Two-dimensional H⁻ in a trap, odd under reflection: a lower bound from the local energy, built term by term

Electrons 1 and 2 move in the xy plane around a fixed nucleus of charge 1. Their distances from it are a and b, and from each other u, and ∇ acts on the coordinates of both. A harmonic trap of frequency 0.2 pulls both towards the nucleus. E is the lowest level with orbital angular momentum 0 whose spatial wave function is odd under y → −y. In atomic units
  H = −∇²/2 + V, with V = −1/a − 1/b + 1/u + a²/50 + b²/50.
A large variational calculation gives E ≈ 0.190440 (computed). The task is to prove a lower bound without a basis set.

Use Hylleraas's coordinates s = a + b, t = a − b and u. Let p = ab, and let c = (a² + b² − u²)/(2ab) be the cosine of the angle at the nucleus. So V = 1/u − s/p + s²/100 + t²/100, and the configurations are |t| ≤ u ≤ s. The Cartesian coordinates x₁, y₁, x₂, y₂ are measured from the nucleus. The lowest state is unique and has no nodes beyond those that its symmetry forces, so it is χ times a function of s, t and u that is even in t, where χ = x₁y₂ − y₁x₂. As ∇²χ = 0, ∇²(χf) = χΔf, where Δf = ∇²f + 2∇χ·∇f/χ. Then
  |∇s|² = 2, |∇t|² = 2, |∇u|² = 2, ∇s·∇t = 0, ∇s·∇u = s(1 − c)/u, ∇t·∇u = t(1 + c)/u, Δs = 3s/p, Δt = −3t/p, Δu = 6/u.

The local energy of φ = χ exp(−S) is
  W = Hφ/φ = V + ΔS/2 − |∇S|²/2.
For any state ψ of this form, integration by parts gives ⟨ψ|H − W|ψ⟩ = ∫|∇ψ − ψ∇φ/φ|²/2 ≥ 0, so E ≥ inf W (Barta's inequality). Here S must be finite inside the region. It may have cusps, but no kink across a surface, which would add a delta function to W. W is concave in the coefficients of S, so optimizing them is a convex problem with one constraint for each configuration, and only a few constraints are active. Adding a multiple of f to S changes W at the rate Δf/2 − ∇S·∇f. It can raise the best bound by at most its coefficient times the sum of these rates, weighted by the active constraints' Lagrange multipliers. Limits are for ε → 0⁺. Where W diverges, the constraint is that its leading coefficient is not negative, and the rates are those of that coefficient. The rates use the printed coefficients. Multipliers and optimized values are only computed. The multipliers add up to 1, apart from those where W diverges, and negligible ones are left out. “Proved” means that W ≥ the bound, with its denominators cleared, was verified rigorously for all configurations by Bernstein subdivision. Proved bounds are rounded down, and the gaps and their percentages come from the bounds and E as printed.

Start with S = αs + βu + γ(a² + b²), for which
  W = (3β + 1)/u + 8γ − β² + (3α − 2)s/(2p) + s²/100 + t²/100 − (α + γa + γb)² − (γa − γb)² − βs(1 − c)(α + γa + γb)/u − βt(1 + c)(γa − γb)/u.
With γ = 0.04, β = −0.11 and α = 0.68, E ≥ 0.121 is proved, which leaves a gap of 0.069 to the computed E.
At the optimum, the active constraints are:
  (1) s = 5.1, t = 0, u = 4.1 (107° apart as seen from the nucleus): multiplier 0.66
  (2) s = 4.4, t = 3, u = 3 (in line on the same side of the nucleus): multiplier 0.34
Constraint (1) lies on t = 0, where
  W = −β²(s² − u²)/s² + 2(3α − 2)/s + (3β + 1)/u + 8γ + s²/100 − (α + βu/s + γs)².

Each new term comes from a scan of simple ones, with constants sized from the variational wave function. Every candidate in turn is added, with all the coefficients roughly optimized, and one is picked by how much of the gap it closes, with a penalty for a long Δf. The other candidates shown are sampled afterwards, favouring those that gain, but leaving out any that beat it or nearly tie. Pairs of the candidates shown are tried too, though some may be skipped. A pair is kept only if it looks clearly better than those tried that include the term picked and have no tiny coefficient. The search also tries dropping a term that it added earlier, or changing any constant in it. These tries are reported only when they are adopted.

Round 1. About 100 candidates are tried for a term δf, including these:
  f = su, Δf = 2s(4 − c)/u + 3su/p.
  f = t⁴/s³, Δf = 24t²/s³ + 24t⁴/s⁵ − 21t⁴/(s³p).
  f = ln(30 + s² + t²), Δf = 24(40 + s² + t²)/(30 + s² + t²)².
  f = u/(5 + s)², Δf = 6/(u(5 + s)²) − 4s(1 − c)/(u(5 + s)³) − 6su/(p(5 + s)³) + 12u/(5 + s)⁴.
  f = a²/(10 + a) + b²/(10 + b), Δf = 8/(10 + a) − 7a/(10 + a)² + 2a²/(10 + a)³ + 8/(10 + b) − 7b/(10 + b)² + 2b²/(10 + b)³.
  f = t²/(5 + t²), Δf = 4/(5 + t²) − 6t²/(p(5 + t²)) − 20t²/(5 + t²)² + 6t⁴/(p(5 + t²)²) + 16t⁴/(5 + t²)³.
With all the coefficients optimized again:
  f | rates at (1), (2) | weighted sum | best δ | bound
  su | −2.5, 6.8 | 0.66 | 0.0083 | 0.127
  t⁴/s³ | 0, −0.91 | −0.31 | −0.043 | 0.130
  ln(30 + s² + t²) | −0.037, −0.019 | −0.031 | −0.85 | 0.151
  u/(5 + s)² | −0.0021, 0.0074 | 0.0011 | 2.1 | 0.126
  a²/(10 + a) + b²/(10 + b) | −0.050, 0.069 | −0.0095 | −0.71 | 0.129
  t²/(5 + t²) | 0.4, −0.35 | 0.15 | 0.017 | 0.126
Keep ln(30 + s² + t²), so that S = αs + βu + γ(a² + b²) + δ ln(30 + s² + t²).
With δ = −0.9, γ = 0.072, β = −0.12 and α = 0.686, E ≥ 0.15 is proved, which leaves a gap of 0.040.
At the optimum, the active constraints are:
  (1) s = 3.83, t = 0, u = 3.64 (144° apart as seen from the nucleus): multiplier 0.54
  (2) s = 4.85, t = 3.07, u = 3.07 (in line on the same side of the nucleus): multiplier 0.33
  (3) s = 8, t = 0, u = 4.5 (68° apart as seen from the nucleus): multiplier 0.13

Round 2. About 90 candidates are tried for a term ηf, including these:
  f = a²/(2 + a) + b²/(2 + b), Δf = 8/(2 + a) − 7a/(2 + a)² + 2a²/(2 + a)³ + 8/(2 + b) − 7b/(2 + b)² + 2b²/(2 + b)³.
  f = t²/(5 + t²).
  f = t²/s, Δf = 4/s + 4t²/s³ − 9t²/(sp).
  f = t²/u, Δf = −2t²(3 + 2c)/u³ + 4/u − 6t²/(up).
  f = ln(2 + t²), Δf = 4/(2 + t²) − 6t²/(p(2 + t²)) − 8t²/(2 + t²)².
  f = u²/s, Δf = 4(3 + c)/s + 4u²/s³ − 3u²/(sp).
With all the coefficients optimized again:
  f | rates at (1), (2), (3) | weighted sum | best η | bound
  a²/(2 + a) + b²/(2 + b) | 0.266, 0.131, −1.15 | 0.037 | 0.039 | 0.152
  t²/(5 + t²) | 0.4, −0.27, 0.4 | 0.18 | 0.030 | 0.154
  t²/s | 0.52, −1.2, 0.25 | −0.083 | −0.048 | 0.153
  t²/u | 0.55, −3.6, 0.44 | −0.83 | −0.018 | 0.159
  ln(2 + t²) | 1, −0.83, 1 | 0.40 | 0.011 | 0.154
  u²/s | −1.01, 1.67, 0.209 | 0.033 | no gain (meaning under about 1% of what is left to gain)
Keep t²/u, so that S = αs + βu + γ(a² + b²) + δ ln(30 + s² + t²) + ηt²/u.
With η = −0.02, δ = −0.6, γ = 0.0718, β = −0.14 and α = 0.627, E ≥ 0.158 is proved, which leaves a gap of 0.032.
At the optimum, the active constraints are:
  (1) s = 3.8, t = 0, u = 3.1 (109° apart as seen from the nucleus): multiplier 0.55
  (2) s = 6.62, t = 0.05, u = 3.66 (67° apart as seen from the nucleus): multiplier 0.41
  (3) s = 3.1, t = 2.7, u = 2.7 (in line on the same side of the nucleus): multiplier 0.04

Round 3. About 90 candidates are tried for a term ζf, including these:
  f = ln(2 + s), Δf = 3s/(p(2 + s)) − 2/(2 + s)².
  f = ln(5 + s), Δf = 3s/(p(5 + s)) − 2/(5 + s)².
  f = ln(50 + u²), Δf = 16/(50 + u²) − 8u²/(50 + u²)².
  f = t²u/s², Δf = 2t²(3 + 4c)/(s²u) + 4u/s² + 12t²u/s⁴ − 12t²u/(s²p).
  f = ln(30 + s + u), Δf = 6/(u(30 + s + u)) + 3s/(p(30 + s + u)) − 4/(30 + s + u)² − 2s(1 − c)/(u(30 + s + u)²).
With all the coefficients optimized again:
  f | rates at (1), (2), (3) | weighted sum | best ζ | bound
  ln(2 + s) | 0.00698, −0.121, 1.23 | 0.0034 | no gain
  ln(5 + s) | 0.0113, −0.0873, 0.784 | 0.0018 | no gain
  ln(50 + u²) | 0.017, 0.018, 0.14 | 0.022 | 0.87 | 0.174
  t²u/s² | 0.43, 0.17, −15 | −0.29 | −0.0063 | 0.160
  ln(30 + s + u) | 0.00167, −0.0250, 0.212 | −0.00085 | −2.7 | 0.159
Keep ln(50 + u²), so that S = αs + βu + γ(a² + b²) + δ ln(30 + s² + t²) + ηt²/u + ζ ln(50 + u²).
With ζ = 0.9, η = −0.022, δ = −0.63, γ = 0.071, β = −0.24 and α = 0.631, E ≥ 0.173 is proved, which leaves a gap of 0.017.
At the optimum, the active constraints are:
  (1) s = 6, t = 0, u = 4.47 (96° apart as seen from the nucleus): multiplier 0.67
  (2) s = 2.92, t = 0, u = 2.15 (95° apart as seen from the nucleus): multiplier 0.26
  (3) s = 2.8, t = 2, u = 2 (in line on the same side of the nucleus): multiplier 0.07
  (4) s = ε, t = 0, u = ε (both at the nucleus, in line on opposite sides of the nucleus): εW → 6α + 3β + 2η − 3, multiplier 0.0077

Round 4. About 90 candidates are tried for a term κf, including these:
  f = t²/(5 + t²).
  f = t²u/s, Δf = 2t²(4 + 3c)/(su) + 4u/s + 4t²u/s³ − 9t²u/(sp).
  f = ln(20 + a²) + ln(20 + b²), Δf = 8/(20 + a²) − 4a²/(20 + a²)² + 8/(20 + b²) − 4b²/(20 + b²)².
  f = ln(3 + s + u), Δf = 6/(u(3 + s + u)) + 3s/(p(3 + s + u)) − 4/(3 + s + u)² − 2s(1 − c)/(u(3 + s + u)²).
  f = ln(2 + a) + ln(2 + b), Δf = 3/(a(2 + a)) − 1/(2 + a)² + 3/(b(2 + b)) − 1/(2 + b)².
  f = u², Δf = 16.
With all the coefficients optimized again:
  f | rates at (1), (2), (3), (4) | weighted sum | best κ | bound
  t²/(5 + t²) | 0.4, 0.4, −0.81, 0 | 0.32 | 0.015 | 0.1770
  t²u/s | 1.5, 1.5, −3.7, 0 | 1.1 | no gain
  ln(20 + a²) + ln(20 + b²) | −0.12, 0.18, 0.18, 0 | −0.021 | −0.54 | 0.1807
  ln(3 + s + u) | −0.11, 0.13, 0.56, 3 | 0.022 | 0.047 | 0.1743
  ln(2 + a) + ln(2 + b) | −0.18, 0.15, 1.1, 3 | 0.019 | 0.66 | 0.1811
  u² | −2.3, 4.8, 8.9, 0 | 0.33 | 0.0047 | 0.1749
Keep ln(2 + a) + ln(2 + b), so that S = αs + βu + γ(a² + b²) + δ ln(30 + s² + t²) + ηt²/u + ζ ln(50 + u²) + κ(ln(2 + a) + ln(2 + b)).
With κ = 0.7, ζ = 0.9, η = −0.03, δ = −0.16, γ = 0.086, β = −0.237 and α = 0.318, E ≥ 0.1806 is proved, which leaves a gap of 0.0098.
At the optimum, the active constraints are:
  (1) s = 5.9, t = 0, u = 4.8 (109° apart as seen from the nucleus): multiplier 0.51
  (2) s = 4.91, t = 2.78, u = 3.36 (56° apart as seen from the nucleus): multiplier 0.27
  (3) s = 2.3, t = 0, u = 1.7 (95° apart as seen from the nucleus): multiplier 0.22

Round 5. About 80 candidates are tried for a term νf, including these:
  f = u/(5 + s), Δf = 6/(u(5 + s)) − 2s(1 − c)/(u(5 + s)²) − 3su/(p(5 + s)²) + 4u/(5 + s)³.
  f = u².
  f = t²/(2 + s)³, Δf = 4/(2 + s)³ − 6t²/(p(2 + s)³) − 9st²/(p(2 + s)⁴) + 24t²/(2 + s)⁵.
  f = ln(2 + a²) + ln(2 + b²), Δf = 8/(2 + a²) − 4a²/(2 + a²)² + 8/(2 + b²) − 4b²/(2 + b²)².
  f = t⁴/(2 + s)⁴, Δf = 24t²/(2 + s)⁴ − 12t⁴/(p(2 + s)⁴) − 12st⁴/(p(2 + s)⁵) + 40t⁴/(2 + s)⁶.
With all the coefficients optimized again:
  f | rates at (1), (2), (3) | weighted sum | best ν | bound
  u/(5 + s) | −0.040, 0.038, 0.081 | 0.0077 | 0.32 | 0.1832
  u² | −4.37, 4.74, 5.61 | 0.29 | 0.0034 | 0.1816
  t²/(2 + s)³ | 0.0041, −0.0077, 0.025 | 0.0055 | 0.88 | 0.1837
  ln(2 + a²) + ln(2 + b²) | −0.48, 0.22, 1.1 | 0.057 | 0.040 | 0.1830
  t⁴/(2 + s)⁴ | 0, 0.0085, 0 | 0.0023 | no gain
Keep t²/(2 + s)³, so that S = αs + βu + γ(a² + b²) + δ ln(30 + s² + t²) + ηt²/u + ζ ln(50 + u²) + κ(ln(2 + a) + ln(2 + b)) + νt²/(2 + s)³.
With ν = 0.9, κ = 0.9, ζ = 1, η = −0.037, δ = −0.15, γ = 0.0909, β = −0.2482 and α = 0.2464, E ≥ 0.1835 is proved, which leaves a gap of 0.0069.
At the optimum, the active constraints are:
  (1) s = 4.18, t = 2.21, u = 3.21 (82° apart as seen from the nucleus): multiplier 0.36
  (2) s = 5.4, t = 0, u = 4.8 (125° apart as seen from the nucleus): multiplier 0.23
  (3) s = 7.3, t = 0, u = 5.2 (91° apart as seen from the nucleus): multiplier 0.21
  (4) s = 2.9, t = 0, u = 1.7 (72° apart as seen from the nucleus): multiplier 0.2
  (5) s = 1.4 + ε, t = 1.4, u = 1.4 (electron 2 at the nucleus, in line on the same side of the nucleus): εW → 3α − 6η + 3κ/2 − 28875ν/83521 − 2, multiplier 0.0028

Round 6. About 55 candidates are tried for a term τf, including these:
  f = u²/s.
  f = t⁴/s², Δf = 24t²/s² + 12t⁴/s⁴ − 18t⁴/(s²p).
  f = t²/(3 + s + u), Δf = 4/(3 + s + u) − 6t²/(p(3 + s + u)) − 2t²(5 + 2c)/(u(3 + s + u)²) − 3st²/(p(3 + s + u)²) + 4st²(1 − c)/(u(3 + s + u)³) + 8t²/(3 + s + u)³.
  f = ln(2 + s).
One more from the sample is left out, because its weighted sum of rates is unreliable.
With all the coefficients optimized again:
  f | rates at (1), (2), (3), (4), (5) | weighted sum | best τ | bound
  u²/s | 0.35, −0.86, −0.28, 1.7, −3 | 0.20 | 0.011 | 0.1850
  t⁴/s² | 0.71, 0, 0, 0, −25 | 0.19 | no gain
  t²/(3 + s + u) | −0.325, 0.152, 0.129, 0.263, −1.62 | −0.0069 | −0.036 | 0.1839
  ln(2 + s) | 0.050, −0.084, −0.13, 0.12, 0.88 | −0.0022 | no gain
Keep u²/s, so that S = αs + βu + γ(a² + b²) + δ ln(30 + s² + t²) + ηt²/u + ζ ln(50 + u²) + κ(ln(2 + a) + ln(2 + b)) + νt²/(2 + s)³ + τu²/s.
With τ = 0.011, ν = 0.4, κ = 0.7, ζ = 0.9, η = −0.036, δ = −0.09, γ = 0.0861, β = −0.2575 and α = 0.3115, E ≥ 0.1848 is proved, which leaves a gap of 0.0056.

In all, S = 0.3115s − 0.2575u + 0.0861(a² + b²) − 0.09 ln(30 + s² + t²) − 0.036t²/u + 0.9 ln(50 + u²) + 0.7(ln(2 + a) + ln(2 + b)) + 0.4t²/(2 + s)³ + 0.011u²/s
gives E ≥ 0.1848. The gap is 8.1% of the first one. Optimized, all the terms give 0.1850, and leaving out one that was added earlier would give:
  without ln(30 + s² + t²): 0.1840
  without t²/u: 0.157
  without ln(50 + u²): 0.167
  without ln(2 + a) + ln(2 + b): 0.1751
  without t²/(2 + s)³: 0.1829